Raising a lower bound a few operators at a time: two C–N π bonds and two lone pairs of cyanamide with its N1–C–N3 angle at 160°

Cyanamide (CH₂N₂, SMILES NC#N, with its heavy atoms numbered from the left), with its N1–C–N3 angle set to 160°. Its heavy atoms lie in the xy plane. Bond lengths in Å: C–N3 1.15. We keep 8 electrons in 6 atom-centred combinations of RHF/6-31G orbitals, and freeze the other 14. They are 1 = sp(N3), 2 = sp(N1), 3 = p(C), 4 = p(N3), 5 = pz(C), 6 = pz(N3).

Let a_p and b_p remove an up and a down electron from orbital p, and E_pq = a_p†a_q + b_p†b_q. Then H = Σ h_pq E_pq + ½ Σ (pq|rs) (E_pq E_rs − δ_qr E_ps) is defined by these rounded integrals, with h_pq = h_qp and (pq|rs) = (qp|rs) = (rs|pq). Any others are set to zero. That can drop small repulsion integrals, apart from their mean field, which we add to h. With that and the rounding, this H is only a model of the active space. Energies are in millihartree.
h11 = −3620, h22 = −2557, h33 = −2991, h44 = −3524, h55 = −2968, h66 = −3529, h12 = 1, h13 = 1, h14 = −8, h23 = −103, h24 = −16, h34 = −145, h56 = −146
(11|11) = 764, (11|22) = 187, (11|33) = 323, (11|44) = 661, (11|55) = 322, (11|66) = 662, (22|22) = 720, (22|33) = 333, (22|44) = 209, (22|55) = 332, (22|66) = 212, (33|33) = 657, (33|44) = 377, (33|55) = 579, (33|66) = 368, (44|44) = 744, (44|55) = 366, (44|66) = 667, (55|55) = 643, (55|66) = 376, (66|66) = 745
(13|13) = 4, (14|14) = 96, (15|15) = 4, (16|16) = 96, (23|23) = 4, (34|34) = 6, (35|35) = 35, (46|46) = 38, (56|56) = 6
(11|12) = 2, (11|14) = −3, (11|23) = −8, (11|24) = 11, (11|34) = −20, (11|56) = −20, (22|13) = −3, (22|14) = 5, (22|24) = 12, (22|34) = −8, (22|56) = −10, (33|13) = 3, (33|14) = −4, (33|23) = −10, (33|24) = 2, (33|34) = −7, (33|56) = −8, (44|14) = 5, (44|23) = −10, (44|24) = 11, (44|34) = −13, (44|56) = −13, (55|23) = −8, (55|24) = 2, (55|34) = −7, (55|56) = −8, (66|23) = −10, (66|24) = 10, (66|34) = −12, (66|56) = −14
(12|14) = 2, (13|14) = −10, (15|16) = −10, (16|35) = −2, (16|36) = 3, (16|46) = 3, (34|56) = 4, (35|46) = 5

E₀ is the lowest energy of this finite-basis H for 8 electrons with total spin 0. ⟨H⟩ is linear in the moments γ_pq = ⟨E_pq⟩ and Γ(pq|rs) = ⟨E_pq E_rs⟩ − δ_qr γ_ps, the spin-free one- and two-electron reduced density matrices (RDMs). As H is real, we can take the state to be real, with γ_pq = γ_qp and Γ(pq|rs) = Γ(rs|pq) = Γ(qp|sr). Minimizing ⟨H⟩ over all values of the moments that meet a chosen set of necessary conditions is a semidefinite program, and gives a lower bound (the variational 2-RDM method, or bootstrap).

Our operators are the excitations E_pq, the triplet excitations M_pq = √6 b_p†a_q, the singlet pairs S_pq = b_q a_p + b_p a_q, the triplet pairs T_pq = √6 a_q a_p, the hole pairs S† and T†, and c_p = √2 a_p and c†. The square roots only clear fractions. Averaging a state over all directions of its spin leaves γ and Γ unchanged, so we always do so, for trial states too. Then γ and Γ determine the averages of our operators' products. Normal ordering gives
⟨E_pq†E_rs⟩ = δ_pr γ_qs + Γ(qp|rs)
⟨M_pq†M_rs⟩ = 3δ_pr γ_qs − Γ(qp|rs) − 2Γ(qs|rp)

The N-representability conditions that we impose are:
- Sum rules, two for the number of electrons and one for the total spin: Σ γ_pp = 8, Σ_r Γ(pq|rr) = 7γ_pq and Σ_r Γ(pr|rq) = −2γ_pq.
- Box bounds: 0 ≤ γ_pp ≤ 2, 0 ≤ Γ(pp|qq) ≤ 4, and any other γ is within ±1 and Γ within ±2.
- ⟨A†A⟩ ≥ 0 for each single operator A above.
- The square O†O has ⟨O†O⟩ ≥ 0 for every real combination O of the operators in a chosen basis, so that their moment matrix ⟨A†B⟩ is positive semidefinite. It has a block for each type of operator, and the constant 1 counts as type E. Complete blocks give the P (S, T), Q (S†, T†) and G (E, M) conditions.

This H is small enough to diagonalize, so we do that first. To make a trial state, we take the main kets of the exact lowest state, and optimize and round their amplitudes. This trial state, which we don't normalize, gives an upper bound. In its kets, pq creates the singlet pair a_p†b_q† + a_q†b_p†, and pp creates a_p†b_p†.
ψ = 50|11 22 34 56⟩ + 42|11 22 44 55⟩ + 42|11 22 44 56⟩ + 39|11 22 34 66⟩ + 36|11 22 33 66⟩ + 32|11 22 34 55⟩ + 29|11 22 33 56⟩ + 23|11 22 44 66⟩ − 17|11 24 33 56⟩ + 16|11 23 44 55⟩ + 16|11 23 44 56⟩ − 14|11 24 33 66⟩ + 13|11 22 33 55⟩ − 11|11 24 33 55⟩ + 9|11 23 44 66⟩ + 4|11 22 35 46⟩ + 4|11 33 44 56⟩ − 4|22 33 44 66⟩ − 4|22 44 55 66⟩ + 3|11 33 44 55⟩ − 3|22 33 44 56⟩ − 3|22 34 55 66⟩ − 2|11 22 33 44⟩ − 2|11 22 55 66⟩ + 2|11 33 44 66⟩ − |23 44 55 66⟩
Its energy is U ≈ −15253.128, and its correlation energy, counted from the determinant of its most occupied natural orbitals, is 81. The orbitals hold 1.99, 1.87, 0.97, 1.17, 0.98 and 1.03 electrons, each rounded separately. By the gap we mean U minus the lower bound, and by a gain or loss a rise or fall of the lower bound. We also solve with complete blocks beforehand, and use that bound and E₀ to judge our progress and decide when to stop.

We start from 72 operators, and add 6 by a quick search that, after each solve, takes the candidate with the highest estimated gain per operator. That gives this basis:
Complete blocks: S, S†, T, T†
Block E: E33, E43, E44, E55, E56, E66
The bound is then −15291.0.

At each step we look for single operators or small groups that would rule out the current minimizer, and shortlist them, mainly by cheap estimates that use ψ. We try each candidate by solving again, and keep the one that raises the bound most per operator. Those that we show or work through are picked afterwards: the winner, and a sample that favours large gains and violations. Choices are made before rounding, and ties or very near ties are broken arbitrarily. Gains, losses and computed bounds follow from the rounded gaps, so a very small gain or loss shows as zero. Moments, matrix entries, weights and other diagnostics are each rounded from unrounded values, so they can disagree in the last digits, or show as zero when small. Numbers are computed in floating point unless they are called proved. Proved bounds are rounded outwards, and the windows between them come from the printed numbers, as do percentages. By the minimizer we mean the optimal moments, taken near their analytic centre if they aren't unique.

The dual solution is a certificate: it writes ⟨H⟩ as the bound plus nonnegative terms, such as weighted squares. A term's slack is its value in ψ, so the slacks add up to the gap and show where the bound, or ψ, falls short. In a tight certificate, an operator's square can therefore have a large weight only if the operator nearly annihilates ψ. A certificate's split into squares isn't unique, so squares that we quote in different places can come from different splits.

Step 1. The gap is 37.9. We try 20 candidates, and show 8.
Slack in each block or other part of the certificate, leaving out any that rounds to zero: single operators 0.2, E 17.1, S 4.1, S† 10.4, T† 6.1.
Terms with most slack, taking at most one from each block: the square of E55 + 0.95 E33 − 0.9 E66 − 0.9 E44 + … with weight 72 has 17.
(a) The minimizer has Γ(56|65) = 0.726 (0.61 in ψ; coefficient 6 in ⟨H⟩, counting every term with this moment), Γ(55|66) = 0.74 (0.63 in ψ), γ55 = 0.926 (0.98 in ψ), γ66 = 1.079, Γ(55|55) = 0.226 and Γ(66|66) = 0.376. For O = M55 + M66,
⟨O†O⟩ = [3γ55 − 3Γ(55|55)] + [3γ66 − 3Γ(66|66)] − 2[Γ(55|66) + 2Γ(56|65)] = 2.100 + 2.109 − 4.384 = −0.175, against 0.014 in ψ.
Adding M55 and M66 gains 1.4.
(b) The minimizer has Γ(55|55) = 0.23 (0.36 in ψ) and Γ(44|44) = 0.45 (0.57 in ψ). For A = E55, B = E44, C = E65 and D = E34,
⟨A†A⟩ = γ55 + Γ(55|55) = 1.15
⟨A†B⟩ = Γ(44|55) = 1.15, ⟨B†B⟩ = γ44 + Γ(44|44) = 1.57
⟨A†C⟩ = Γ(55|56) = 0.38, ⟨B†C⟩ = Γ(44|56) = 1.09, ⟨C†C⟩ = γ55 + Γ(56|65) = 1.65
⟨A†D⟩ = Γ(34|55) = 0.81, ⟨B†D⟩ = Γ(34|44) = 0.47, ⟨C†D⟩ = Γ(34|56) = 0.78, ⟨D†D⟩ = γ44 + Γ(34|43) = 1.59
So O = A − 0.9B + 0.6C − 0.5D has ⟨O†O⟩ = −0.23, against 0.055 in ψ.
Adding E34 and E65 gains 21.4, and separately they gain 8.7 and 14.6.
Gains from other candidates: E14 → 0.0; E22 → 0.6; E23 → 0.6; E24 → 4.1; E32, E34 and E65 → 24.1; E65 → 14.6.
We keep E65, which moves an electron from pz(C) to pz(N3). The operator E65 − E66 takes an electron from the antibonding combination of pz(C) and pz(N3), φ5 − φ6 (where φ_p is orbital p), which holds only 0.06 electrons. So its square averages to only 0.17 in ψ, against 1.6 for E65 alone. The new certificate has E65 in the square of E55 − 0.96 E66 − 0.74 E44 + 0.55 E65 + …, with weight 94, and its cross terms with E65 supply −99 of the coefficient −292 of γ56 in ⟨H⟩.

In tables, O combines the new operators, and perhaps some already in the basis, so that its square has a negative average at the minimizer.

Step 2. The gap is 23.29. We try 20 candidates, and show 6.
The off-diagonal moments that lower the minimizer's energy most, relative to ψ, are Γ(35|53) = −0.53 (−0.47 in ψ; coefficient 35 in ⟨H⟩), Γ(46|64) = −0.63 (−0.59 in ψ; coefficient 38 in ⟨H⟩) and Γ(16|16) = −0.045 (−0.029 in ψ; coefficient 96 in ⟨H⟩).
The minimizer has Γ(33|44) = 0.91 (0.81 in ψ) and Γ(34|43) = 0.47 (0.39 in ψ; coefficient 6 in ⟨H⟩). For A = M43, B = M44 and C = M42,
⟨A†A⟩ = 3γ33 − 2Γ(33|44) − Γ(34|43) = 0.753
⟨A†B⟩ = 3γ34 − 3Γ(34|44) = 1.029, ⟨B†B⟩ = 3γ44 − 3Γ(44|44) = 2.02
⟨A†C⟩ = 3γ23 − 2Γ(23|44) − Γ(24|43) = 0.66, ⟨B†C⟩ = 3γ24 − 3Γ(24|44) = −0.37, ⟨C†C⟩ = 3γ22 − 2Γ(22|44) − Γ(24|42) = 2.36
So O = A − 0.6B − 0.4C has ⟨O†O⟩ = −0.083, against 0.064 in ψ.
Adding M42, M43 and M44 gains 1.04.
Other candidates:
add | O | ⟨O†O⟩ | in ψ | gain
E32 | E55 + 0.9 E65 − 0.9 E66 − 0.5 E56 − 0.4 E43 − 0.2 E32 | −0.028 | 0.042 | 1.20
E34 | E33 − 0.9 E44 + 0.8 E43 − 0.5 E34 − 0.3 E65 | −0.11 | 0.071 | 6.79
E42 | E55 + 0.9 E65 − 0.9 E66 − 0.5 E56 − 0.4 E43 + 0.2 E42 | −0.020 | 0.041 | 0.24
E45, E46 | E45 − E46 | −0.022 | 0.052 | 0.34
M55, M66 | M55 + M66 | −0.10 | 0.014 | 0.88
We keep E34, which moves an electron from p(N3) to p(C). The operator E34 − 1.1 E33 takes an electron from the antibonding combination of p(N3) and p(C), φ4 − 1.1φ3, which holds only 0.19 electrons. So its square averages to only 0.38 in ψ, against 1.6 for E34 alone. The new certificate has E34 in the square of E44 − 0.78 E33 − 0.69 E43 + 0.42 E34 + …, with weight 96, and its cross terms with E34 supply −63 of the coefficient −290 of γ34 in ⟨H⟩.

Step 3. The gap is 16.50. We try 19 candidates, and show 8.
Terms with most slack: the square of E44 − 0.97 E55 − 0.7 E33 + 0.66 E66 + … with weight 109 has 2.9; the square of S46† + 0.79 S25† − 0.77 S35† − 0.33 S45† + … with weight 24 has 2.8.
Off the diagonal, the energy is lowered most by Γ(35|53) = −0.54 (−0.47 in ψ; coefficient 35 in ⟨H⟩), γ23 = 0.379 (0.368 in ψ; coefficient −206 in ⟨H⟩) and Γ(46|64) = −0.64 (−0.59 in ψ; coefficient 38 in ⟨H⟩).
The minimizer has Γ(23|55) = 0.44 (0.39 in ψ; coefficient −16 in ⟨H⟩) and Γ(23|32) = −0.784 (−0.773 in ψ; coefficient 4 in ⟨H⟩). For A = E23, B = E43, C = E55 and D = E44,
⟨A†A⟩ = γ33 + Γ(23|32) = 0.2075
⟨A†B⟩ = Γ(23|34) = 0.5058, ⟨B†B⟩ = γ33 + Γ(34|43) = 1.399
⟨A†C⟩ = Γ(23|55) = 0.4359, ⟨B†C⟩ = Γ(34|55) = 0.811, ⟨C†C⟩ = γ55 + Γ(55|55) = 1.303
⟨A†D⟩ = Γ(23|44) = 0.537, ⟨B†D⟩ = γ34 + Γ(34|44) = 1.367, ⟨C†D⟩ = Γ(44|55) = 1.229, ⟨D†D⟩ = γ44 + Γ(44|44) = 1.70
So O = A − 0.4B − 0.3C + 0.2D has ⟨O†O⟩ = −0.0063, against 0.021 in ψ.
Adding E23 gains 0.92.
Other candidates:
add | O | ⟨O†O⟩ | in ψ | gain
E22 | E66 − 0.4 E22 + 0.35 E56 − 0.33 E65 − 0.3 E33 | −0.014 | 0.0083 | 2.57
E22, E23 | E23 + E66 − 0.5 E22 − 0.5 E65 − 0.4 E55 + 0.4 E56 | −0.079 | 0.020 | 2.94
E23, E32 | E23 − 0.9 E55 − 0.5 E65 + 0.5 E66 + 0.4 E56 + 0.3 E32 | −0.069 | 0.044 | 3.37
E24 | E24 − 0.84 E44 + 0.5 E43 + 0.46 E33 + 0.4 E55 | −0.0080 | 0.021 | 0.54
E32 | E66 − 0.6 E55 − 0.6 E65 − 0.5 E33 + 0.5 E56 + 0.3 E32 | −0.034 | 0.032 | 2.70
E42 | E66 − 0.6 E55 − 0.6 E65 + 0.5 E56 − 0.4 E33 − 0.2 E42 | −0.014 | 0.019 | 0.77
M55, M66 | M55 + M66 | −0.071 | 0.014 | 0.42
We keep E32, which moves an electron from sp(N1) to p(C). The new certificate has E32 in the square of E55 − 0.94 E66 + 0.93 E33 − 0.18 E32 + …, with weight 87.

Step 4. The gap is 13.80. We try 17 candidates.
Slack by part: E 3.3, S 0.7, S† 7.6, T† 2.2.
As a check, we then solve for each operator not yet in block E, with these gains: the constant → 0.05; E11 → 0.32; E12 → 0.01; E13 → 0.17; E14 → 0.13; E15 → 0.00; E16 → 0.00; E21 → 0.03; E22 → 0.09; E23 → 0.67; E24 → 0.20; E25 → 0.00; E26 → 0.00; E31 → 0.03; E35 → 0.00; E36 → 0.00; E41 → 0.01; E42 → 0.80; E45 → 0.00; E46 → 0.00; E51 → 0.00; E52 → 0.00; E53 → 0.00; E54 → 0.00; E61 → 0.00; E62 → 0.00; E63 → 0.00; E64 → 0.00.
The best of these is also the best of our candidates. We keep E42, which moves an electron from sp(N1) to p(N3). The operator E42 + 0.9 E32 puts an electron into the bonding combination of p(N3) and p(C), φ4 + 0.9φ3, which already holds 1.94 electrons. So its square averages to only 0.10 in ψ, against 0.90 for E42 alone. The new certificate has E42 in the square of E33 − 0.95 E44 + 0.73 E43 − 0.36 E66 − 0.34 E32 − 0.26 E42 + …, with weight 69, and its cross terms with E42 supply 13 of the coefficient 20 of Γ(24|66) in ⟨H⟩.

Step 5. The gap is 13.00. We try 16 candidates, and show 5.
The minimizer has Γ(46|64) = −0.644 (−0.59 in ψ; coefficient 38 in ⟨H⟩), Γ(45|64) = −0.527 (−0.546 in ψ; coefficient 0 in ⟨H⟩), γ55 = 0.977, γ56 = 0.926, γ66 = 1.029, Γ(36|54) = −0.339, Γ(36|63) = −0.46, Γ(36|64) = −0.437 and Γ(45|54) = −0.538. For O = E46 − 0.6 E45 + 0.4 E36,
⟨O†O⟩ = [γ66 + Γ(46|64)] + 0.36[γ55 + Γ(45|54)] + 0.16[γ66 + Γ(36|63)] − 1.2[γ56 + Γ(45|64)] + 0.8Γ(36|64) − 0.48Γ(36|54) = 0.385 + 0.158 + 0.091 − 0.479 − 0.350 + 0.163 = −0.032, against 0.0060 in ψ.
Adding E36, E45 and E46 gains 2.19, though none of them helps alone.
Other candidates:
add | O | ⟨O†O⟩ | in ψ | gain
E13 | E13 − 0.66 E44 + 0.4 E33 + 0.4 E43 − 0.3 E34 + 0.3 E55 | −0.0076 | 0.013 | 0.20
E23 | E23 − 0.9 E55 − 0.5 E65 + 0.5 E66 + 0.4 E56 + 0.2 E32 | −0.024 | 0.023 | 0.75
E24 | E24 − 0.5 E44 + 0.4 E33 + 0.3 E43 + 0.3 E55 − 0.1 E32 | −0.011 | 0.0093 | 0.80
M55, M66 | M55 + M66 | −0.078 | 0.014 | 0.71
We keep E24, which moves an electron from p(N3) to sp(N1). To see why E24 and E34 go together, note that E24|11 24 33 56⟩ = E34|11 22 34 56⟩. These kets have amplitudes −17 and 50 in ψ, so they cancel in E24 + 0.34 E34. Its square averages to 0.0020 in ψ, against 0.20 for E24 alone. The new certificate has E24 in the square of E24 + 0.25 E33 − 0.24 E44 + 0.21 E34 + …, with weight 113.

Step 6. The gap is 12.20. We try 15 candidates, and show 3.
Off the diagonal, the energy is lowered most by Γ(46|64) = −0.65 (−0.59 in ψ; coefficient 38 in ⟨H⟩), Γ(35|53) = −0.52 (−0.47 in ψ; coefficient 35 in ⟨H⟩), Γ(46|46) = −0.042 (−0.012 in ψ; coefficient 38 in ⟨H⟩) and Γ(35|35) = −0.038 (−0.010 in ψ; coefficient 35 in ⟨H⟩).
The minimizer has Γ(56|65) = 0.649 (0.61 in ψ; coefficient 6 in ⟨H⟩), Γ(55|66) = 0.669 (0.63 in ψ), γ55 = 0.979, γ66 = 1.028, Γ(55|55) = 0.336 and Γ(66|66) = 0.385. For O = M55 + M66,
⟨O†O⟩ = [3γ55 − 3Γ(55|55)] + [3γ66 − 3Γ(66|66)] − 2[Γ(55|66) + 2Γ(56|65)] = 1.929 + 1.929 − 3.934 = −0.076, against 0.014 in ψ.
Adding M55 and M66 gains 0.67.
Other candidates:
add | O | ⟨O†O⟩ | in ψ | gain
E11 | (no short one found with round coefficients and a sizeable violation) | – | – | 0.44
E13 | E13 − 0.56 E44 + 0.4 E33 + 0.34 E43 − 0.3 E34 + 0.2 E55 | −0.0086 | 0.013 | 0.17
We keep E11, which counts the electrons in sp(N3). Note that E33|11 22 34 56⟩ = 0.5 E11|11 22 34 56⟩. So this ket of ψ is annihilated by E33 − 0.5 E11. Its square averages to 0.41 in ψ, against 1.3 for E33 alone.

Step 7. The gap is 11.76. We try 14 candidates, and show 5.
Terms with most slack: the square of S46† − 0.85 S35† + 0.38 S25† + 0.22 S26† + … with weight 27 has 2.8; the square of E55 + 0.96 E33 − 0.71 E66 − 0.65 E44 + … with weight 108 has 2.0; the square of T56† − 0.77 T34† + 0.06 T24† + … with weight 55 has 0.7.
Gains from some candidates: E12 → 0.06; E13 → 0.15; E14 → 0.08; E22 → 0.29; M55 and M66 → 0.79.
A larger group can help where its members can't. So when progress is slow, we may also add many of a block's operators at once, and repeatedly drop those that the certificate needs least. Of the groups along the way that are small enough for one step (never over 14) and keep over 15% of the gain that the pruning starts with, we take the one that gains most per operator. Blocks that are hardly violated or lack fewer than four operators are left out. A dash means that the operators added gain too little to be worth pruning, or that pruning left no such group.
block | lowest eigenvalue if complete | missing operators | gain from all | group left by pruning | its gain | per operator
E | −0.052 | 25 | 5.62 | E36, E45, E46 | 2.20 | 0.73
M | −0.079 | 36 | 2.89 | M34, M55, M56, M65 | 1.53 | 0.38
We keep E36, E45 and E46.

Step 8. The gap is 9.56. We try 27 candidates, and show 8.
The minimizer has Γ(55|66) = 0.67 (0.63 in ψ) and Γ(56|56) = 0.310 (0.337 in ψ; coefficient 6 in ⟨H⟩). For A = M55, B = M65 and C = M56,
⟨A†A⟩ = 3γ55 − 3Γ(55|55) = 1.920
⟨A†B⟩ = −3Γ(55|56) = −1.347, ⟨B†B⟩ = 3γ55 − 2Γ(55|66) − Γ(56|65) = 0.970
⟨A†C⟩ = 3γ56 − 3Γ(55|56) = 1.434, ⟨B†C⟩ = −3Γ(56|56) = −0.931, ⟨C†C⟩ = 3γ66 − 2Γ(55|66) − Γ(56|65) = 1.12
So O = A + 0.8B − 0.6C has ⟨O†O⟩ = −0.038, against 0.020 in ψ.
Adding M55, M56 and M65 gains 0.15.
Other candidates:
add | O | ⟨O†O⟩ | in ψ | gain
E13 | E13 − 0.6 E44 + 0.4 E33 + 0.4 E43 − 0.3 E34 + 0.25 E55 | −0.0072 | 0.010 | 0.12
E14 | E14 + 0.77 E44 − 0.5 E43 − 0.48 E33 + 0.4 E34 − 0.33 E55 | −0.0029 | 0.013 | 0.07
E22 | E44 − 0.4 E22 − 0.37 E43 + 0.32 E34 − 0.3 E55 + 0.29 E42 | −0.00084 | 0.0089 | 0.39
E35 | E35 + 0.6 E45 − 0.4 E36 | −0.016 | 0.012 | 0.39
E35, E53, E63 | E35 − 0.5 E36 + 0.5 E45 + 0.3 E53 + 0.3 E63 | −0.025 | 0.015 | 1.23
E53 | E46 − 0.5 E45 + 0.42 E36 − 0.1 E53 | −0.0025 | 0.013 | 0.14
E64 | E46 − 0.5 E45 + 0.42 E36 + 0.07 E64 | −0.0019 | 0.011 | 0.13
We keep E35, E53 and E63. The operator E35 + 1.1 E45 puts an electron into the bonding combination of p(C) and p(N3), φ3 + 1.1φ4, which already holds 1.94 electrons. So its square averages to only 0.060 in ψ, against 0.51 for E35 alone. The new certificate has E35 in the square of E35 + 0.91 E45 − 0.75 E36 + 0.38 E53 + …, with weight 27, and its cross terms with E35 supply 20 of the coefficient 35 of Γ(35|35) in ⟨H⟩.

Step 9. The gap is 8.33. We try 24 candidates, and show 9.
Off the diagonal, the energy is lowered most by Γ(46|64) = −0.63 (−0.59 in ψ; coefficient 38 in ⟨H⟩), Γ(35|53) = −0.52 (−0.47 in ψ; coefficient 35 in ⟨H⟩) and γ23 = 0.373 (0.368 in ψ; coefficient −206 in ⟨H⟩).
add | O | ⟨O†O⟩ | in ψ | gain
1 | E66 − 0.85 E55 − 0.67 E65 + 0.63 E56 + 0.5 E44 − 0.75 | −0.00061 | 0.013 | 0.34
E13 | E13 + 0.7 E55 + 0.4 E65 − 0.4 E66 − 0.34 E56 − 0.3 E44 | −0.010 | 0.011 | 0.09
E14 | E55 − 0.8 E14 + 0.6 E65 − 0.59 E66 − 0.5 E56 − 0.42 E44 | −0.0022 | 0.015 | 0.06
E23 | E23 − 0.9 E55 − 0.54 E65 + 0.5 E66 + 0.47 E56 + 0.15 E32 | −0.0031 | 0.0088 | 0.09
E25 | E46 − 0.9 E25 + 0.6 E35 | −0.0062 | 0.0058 | 0.09
E52, E54 | E53 − 0.5 E54 + 0.5 E63 − 0.2 E52 | −0.014 | 0.010 | 0.49
E54, E62, E64 | E64 − 0.6 E63 + 0.5 E54 + 0.2 E62 | −0.018 | 0.0065 | 0.96
E54, E64 | E53 + E63 − 0.8 E54 − 0.8 E64 | −0.033 | 0.032 | 0.72
M55, M66 | M55 + M66 | −0.033 | 0.014 | 0.19
We keep E54 and E64. The operator E54 + E64 puts an electron into the bonding combination of pz(C) and pz(N3), φ5 + φ6, which already holds 1.94 electrons. So its square averages to only 0.076 in ψ, against 0.59 for E54 alone. The new certificate has E54 in the square of E35 + 0.81 E45 − 0.62 E36 − 0.61 E64 − 0.55 E54 + …, with weight 21.

Step 10. The gap is 7.61. We try 22 candidates, and show 6.
add | O | ⟨O†O⟩ | in ψ | gain
1 | E66 − 0.82 E55 − 0.66 E65 + 0.62 E56 + 0.5 E44 − 0.77 | −0.0010 | 0.012 | 0.48
E13 | E13 + 0.7 E55 + 0.4 E65 − 0.4 E66 − 0.33 E56 − 0.3 E44 | −0.011 | 0.011 | 0.06
E52 | E53 − 0.9 E46 + 0.9 E64 − 0.8 E35 − 0.4 E52 | −0.038 | 0.0063 | 0.25
E61 | E45 − 0.9 E46 + 0.86 E35 − 0.76 E36 − 0.04 E64 − 0.02 E61 | −0.00033 | 0.019 | 0.01
E62 | E46 + 0.9 E35 − 0.8 E53 − 0.8 E64 − 0.3 E62 | −0.021 | 0.013 | 0.24
M55, M56, M65 | M55 + 0.7 M65 − 0.64 M56 | −0.024 | 0.013 | 0.11
We keep the constant.

Step 11. The gap is 7.13. We try 20 candidates, and show 6.
Slack by part: E 3.2, S 0.2, S† 2.5, T† 1.2.
Terms with most slack: the square of E66 + 0.94 E44 + 0.6 E11 − 2.23 + … with weight 148 has 1.5; the square of S11† + 0.22 S66† + 0.2 S44† + 0.18 S14† + … with weight 180 has 0.7; the square of T36† − 0.81 T45† − 0.18 T25† + 0.18 T46† + … with weight 25 has 0.5.
add | O | ⟨O†O⟩ | in ψ | gain
E16 | E46 − 0.53 E45 + 0.5 E16 + 0.43 E36 − 0.04 E53 | −0.0014 | 0.0081 | 0.01
E52 | E53 + 0.9 E64 − 0.8 E35 − 0.8 E46 − 0.4 E52 | −0.032 | 0.0076 | 0.28
E62 | E64 − 0.6 E63 + 0.5 E54 + 0.23 E62 | −0.0075 | 0.0057 | 0.36
M11, M13 | M11 + 0.6 M13 | −0.0040 | 0.0035 | 0.04
M55, M56, M65 | M55 + 0.7 M65 − 0.64 M56 | −0.018 | 0.013 | 0.07
M55, M66 | M55 + M66 | −0.017 | 0.014 | 0.07
We keep E62, which moves an electron from sp(N1) to pz(N3). The new certificate has E62 in the square of E64 − 0.61 E35 − 0.5 E63 + 0.23 E62 + …, with weight 26.

Step 12. The gap is 6.77. We try 28 candidates, and show 5.
Gains from some candidates: E13 → 0.05; E21 → 0.04; E23 → 0.07; E52 → 0.14; M11 and M13 → 0.06.
We again try pruning whole blocks.
block | lowest eigenvalue if complete | missing operators | gain from all | group left by pruning | its gain | per operator
E | −0.011 | 15 | 0.63 | E22, E23, E26, E52 | 0.32 | 0.080
M | −0.064 | 36 | 2.46 | M34, M42, M43, M44, M56, M65, M66 | 1.55 | 0.22
We keep M34, M42, M43, M44, M56, M65 and M66.

Step 13. The gap is 5.22. We try 29 candidates.
Terms with most slack: the square of E66 + 0.97 E44 + 0.61 E11 − 2.6 + … with weight 186 has 1.5; the square of S11† + 0.14 S44† + 0.13 S66† + 0.12 S22† + … with weight 207 has 0.6.
As a check, we then solve for each operator not yet in block E, with these gains: E12 → 0.02; E13 → 0.04; E14 → 0.02; E15 → 0.00; E16 → 0.02; E21 → 0.07; E22 → 0.00; E23 → 0.04; E25 → 0.12; E26 → 0.04; E31 → 0.07; E41 → 0.07; E51 → 0.04; E52 → 0.40; E61 → 0.06.
And for each not yet in block M: M11 → 0.16; M12 → 0.01; M13 → 0.03; M14 → 0.01; M15 → 0.00; M16 → 0.00; M21 → 0.04; M22 → 0.01; M23 → 0.04; M24 → 0.00; M25 → 0.00; M26 → 0.00; M31 → 0.03; M32 → 0.01; M33 → 0.04; M35 → 0.00; M36 → 0.00; M41 → 0.03; M45 → 0.00; M46 → 0.00; M51 → 0.00; M52 → 0.00; M53 → 0.00; M54 → 0.00; M55 → 0.01; M61 → 0.00; M62 → 0.00; M63 → 0.00; M64 → 0.00.
The best of these is also the best of our candidates. We keep E52, which moves an electron from sp(N1) to pz(C).

Step 14. The gap is 4.82. We try 26 candidates, and show 10.
The minimizer has Γ(26|63) = −0.191 (−0.180 in ψ; coefficient 0 in ⟨H⟩). For A = E26, B = E36, C = E53 and D = E64,
⟨A†A⟩ = γ66 + Γ(26|62) = 0.06721
⟨A†B⟩ = Γ(26|63) = −0.1908, ⟨B†B⟩ = γ66 + Γ(36|63) = 0.5366
⟨A†C⟩ = Γ(26|35) = 0.0069, ⟨B†C⟩ = Γ(35|36) = −0.002, ⟨C†C⟩ = γ33 + Γ(35|53) = 0.49
⟨A†D⟩ = Γ(26|46) = 0.0010, ⟨B†D⟩ = Γ(36|46) = 0.001, ⟨C†D⟩ = Γ(35|64) = −0.46, ⟨D†D⟩ = γ44 + Γ(46|64) = 0.57
So O = A + 0.35B − 0.06C − 0.05D has ⟨O†O⟩ = −0.0011, against 0.0013 in ψ.
Adding E26 gains 0.12.
Gains from other candidates: E13 → 0.03; E41 → 0.06; E61 → 0.06; M11 → 0.08; M13 → 0.04; M13 and M41 → 0.06; M14 → 0.01; M23 → 0.04; M31 → 0.03.
We keep E26, which moves an electron from pz(N3) to sp(N1). Note that E26|11 24 33 56⟩ = E36|11 22 34 56⟩. These kets have amplitudes −17 and 50 in ψ, so they cancel in E26 + 0.34 E36. Its square averages to 0.00087 in ψ, against 0.063 for E26 alone. The new certificate has E26 in the square of E26 + 0.3 E36 − 0.28 E53 − 0.23 E64 + …, with weight 44.

With 25 operators added, the bound is −15257.83 and the gap is 4.70. We stop here, because little is left to gain in this way.

Gains from completing one block: E → 0.42; M → 0.65.
Completing every block, which gives all of P, Q and G, would leave a gap of 3.92. Adding the T1 and T2 conditions as well, ⟨O†O + OO†⟩ ≥ 0 for every cubic O, would leave 1.592.

To see which of the first 13 choices still matter, we take each out of the final basis in turn:
operators | gain when added | loss if removed now
E65 | 14.6 | 13.60
E34 | 6.79 | 5.27
E32 | 2.70 | 0.39
E42 | 0.80 | 1.35
E24 | 0.80 | 0.12
E11 | 0.44 | 1.06
E36, E45, E46 | 2.20 | 2.96
E35, E53, E63 | 1.23 | 2.71
E54, E64 | 0.72 | 2.16
1 | 0.48 | 0.64
E62 | 0.36 | 0.46
M34, M42, M43, M44, M56, M65, M66 | 1.55 | 1.83
E52 | 0.40 | 0.48

Call an orbital full if it holds over 1.5 electrons in ψ, empty if under 0.5, and otherwise half-full. This is what the bound loses when a whole class of operators is taken out of the basis, leaving aside the constant and any linear operators:
block | takes electrons from | puts them into | operators | loss
E | full | full | 1 | 1.06
E | half-full | full | 2 | 0.23
E | full | half-full | 4 | 2.26
E | half-full | half-full | 16 | 205.9
M | half-full | half-full | 6 | 1.83
M | full | half-full | 1 | 1.00
S | full, full | – | 3 | 0.49
S | full, half-full | – | 8 | 0.52
S | half-full, half-full | – | 10 | 1.48
S† | – | full, full | 3 | 121.1
S† | – | full, half-full | 8 | 18.79
S† | – | half-full, half-full | 10 | 120.7
T | full, full | – | 1 | 0.00
T | full, half-full | – | 8 | 0.00
T | half-full, half-full | – | 6 | 0.00
T† | – | full, full | 1 | 0.36
T† | – | full, half-full | 8 | 15.26
T† | – | half-full, half-full | 6 | 5.40

The sum-of-squares certificate for the conditions that we chose, rounded to rational numbers and verified in exact arithmetic, proves E₀ ≥ −15257.83. These are some of its main squares:
weight | operator | slack
208 | E66 + 0.6 E44 + 0.51 E11 − 2.15 + … | 1.17
84 | E44 − 0.68 E43 − 0.63 E33 − 0.68 + … | 0.64
68 | E64 − 0.45 E35 + 0.39 E53 − 0.38 E63 + … | 0.29
58 | E46 − 0.51 E45 − 0.49 E53 + 0.4 E36 + … | 0.26
25 | S34† + 0.64 S44† + 0.5 S33† + 0.45 S24† + … | 0.04
16 | M66 + 0.9 M44 − 0.82 M43 − 0.76 M65 + … | 0.15

With the trial state, we have proved −15257.83 ≤ E₀ ≤ −15253.12, a window of 4.71, or 5.8% of ψ's correlation energy. Our earlier diagonalization gave E₀ ≈ −15254.03, so the lower bound is off by 3.80 and the upper by 0.91.